The curvature of the energy in N for the Bose–Hubbard model on a graph of six sites and 15 bonds

The bonds ⟨ij⟩ are 1–2, 1–3, 1–4, 1–5, 1–6, 2–3, 2–4, 2–5, 2–6, 3–4, 3–5, 3–6, 4–5, 4–6, 5–6. N bosons have H = −Σ t(bᵢ†bⱼ + bⱼ†bᵢ) + Σ U nᵢ(nᵢ − 1)/2. With E(N) the lowest eigenvalue, is G = E(N + 1) + E(N − 1) − 2E(N) positive?
  (a) N = 3; t = 1; U = −2
  (b) N = 3; t = 3; U = 20

Bounds are rounded outwards (lower ones down, upper ones up). Percentages come from the rounded numbers as printed.

(a) Take N = 2. Use the symmetric wavefunction ψ of the N positions, labelled by the sites' occupations. A hop from a site with n bosons then carries a factor n. No off-diagonal element is positive, so by Perron–Frobenius some ground state is nonnegative and has every symmetry. Up to the site permutations (1 2 3 4 5 6) and (1 2), the amplitudes (with their weights) are ψ₁ on 200000 (6), ψ₂ on 110000 (30). The weight w counts the configurations that share an amplitude, times N!/Π nᵢ!. H is symmetric for the squared norm Σ wψ², and ⟨H⟩ = Σ wψ(Hψ)/Σ wψ². On the amplitudes, H acts as
  (Hψ)₁ = −2ψ₁ − 10ψ₂
  (Hψ)₂ = −2ψ₁ − 8ψ₂
For any positive ψ, the lowest level is a weighted average of the entry-by-entry ratios Hψ/ψ, as the overlap of ψ with that nonnegative ground state shows. So the least ratio is a lower bound (Barta), while ⟨H⟩ is an upper bound. ψ = (31, 26) gives Hψ = (−322, −270), with ratios of about −10.39, −10.38. The least gives E(2) ≥ −322/31 ≥ −10.3871, and ⟨H⟩ = (−59892 − 210600)/(5766 + 20280) ≤ −10.3851.

Take N = 3. The amplitudes (with their weights) are ψ₁ on 300000 (6), ψ₂ on 210000 (90), ψ₃ on 111000 (120). Now
  (Hψ)₁ = −6ψ₁ − 15ψ₂
  (Hψ)₂ = −ψ₁ − 8ψ₂ − 8ψ₃
  (Hψ)₃ = −6ψ₂ − 9ψ₃
ψ = (9, 6, 5) gives Hψ = (−144, −97, −81), with ratios of about −16, −16.17, −16.2. The least gives E(3) ≥ −81/5 = −16.2, and ⟨H⟩ = (−7776 − 52380 − 48600)/(486 + 3240 + 3000) = −954/59 ≤ −16.1694.

Take N = 4. The amplitudes (with their weights) are ψ₁ on 400000 (6), ψ₂ on 310000 (120), ψ₃ on 220000 (90), ψ₄ on 211000 (720), ψ₅ on 111100 (360). Now
  (Hψ)₁ = −12ψ₁ − 20ψ₂
  (Hψ)₂ = −ψ₁ − 10ψ₂ − 3ψ₃ − 12ψ₄
  (Hψ)₃ = −4ψ₂ − 4ψ₃ − 16ψ₄
  (Hψ)₄ = −2ψ₂ − 2ψ₃ − 12ψ₄ − 6ψ₅
  (Hψ)₅ = −12ψ₄ − 8ψ₅
ψ = (35, 18, 15, 12, 10) gives Hψ = (−780, −404, −324, −270, −224), with ratios of about −22.29, −22.44, −21.6, −22.5, −22.4. The least gives E(4) ≥ −45/2 = −22.5, and ⟨H⟩ = (−163800 − 872640 − 437400 − 2332800 − 806400)/(7350 + 38880 + 20250 + 103680 + 36000) ≤ −22.3760.

Hence G ≥ −22.5 − 10.3871 − 2·(−16.1694) = −0.5483 and G ≤ −22.376 − 10.3851 − 2·(−16.2) = −0.3611, a range of 44% of the uncertified numerical value −0.425. So G < 0, and N = 3 minimizes E − μN at no chemical potential μ.

(b) Take N = 2. Up to the site permutations (1 2 3 4 5 6) and (1 2), the amplitudes (with their weights) are ψ₁ on 200000 (6), ψ₂ on 110000 (30). Now
  (Hψ)₁ = 20ψ₁ − 30ψ₂
  (Hψ)₂ = −6ψ₁ − 24ψ₂
ψ = (22, 35) gives Hψ = (−610, −972), with ratios of about −27.73, −27.77. The least gives E(2) ≥ −972/35 ≥ −27.7715, and ⟨H⟩ = (−80520 − 1020600)/(2904 + 36750) ≤ −27.7681.

Take N = 3. The amplitudes (with their weights) are ψ₁ on 300000 (6), ψ₂ on 210000 (90), ψ₃ on 111000 (120). Now
  (Hψ)₁ = 60ψ₁ − 45ψ₂
  (Hψ)₂ = −3ψ₁ + 2ψ₂ − 24ψ₃
  (Hψ)₃ = −18ψ₂ − 27ψ₃
ψ = (6, 13, 21) gives Hψ = (−225, −496, −801), with ratios of about −37.5, −38.15, −38.14. The least gives E(3) ≥ −496/13 ≥ −38.1539, and ⟨H⟩ = (−8100 − 580320 − 2018520)/(216 + 15210 + 52920) ≤ −38.1432.

Take N = 4. The amplitudes (with their weights) are ψ₁ on 400000 (6), ψ₂ on 310000 (120), ψ₃ on 220000 (90), ψ₄ on 211000 (720), ψ₅ on 111100 (360). Now
  (Hψ)₁ = 120ψ₁ − 60ψ₂
  (Hψ)₂ = −3ψ₁ + 48ψ₂ − 9ψ₃ − 36ψ₄
  (Hψ)₃ = −12ψ₂ + 40ψ₃ − 48ψ₄
  (Hψ)₄ = −6ψ₂ − 6ψ₃ − 10ψ₄ − 18ψ₅
  (Hψ)₅ = −36ψ₄ − 24ψ₅
ψ = (2, 5, 7, 11, 18) gives Hψ = (−60, −225, −308, −506, −828), with ratios −30, −45, −44, −46, −46. The least gives E(4) ≥ −46, and ⟨H⟩ = (−720 − 135000 − 194040 − 4007520 − 5365440)/(24 + 3000 + 4410 + 87120 + 116640) ≤ −45.9422.

Hence G ≥ −46 − 27.7715 − 2·(−38.1432) = 2.5149 and G ≤ −45.9422 − 27.7681 − 2·(−38.1539) = 2.5975, a range of 3.2% of the numerical value 2.575. So G > 0, and at any chemical potential μ strictly between −10.3717 and −7.8568, E − μN is lower at N = 3 than at 2 or 4.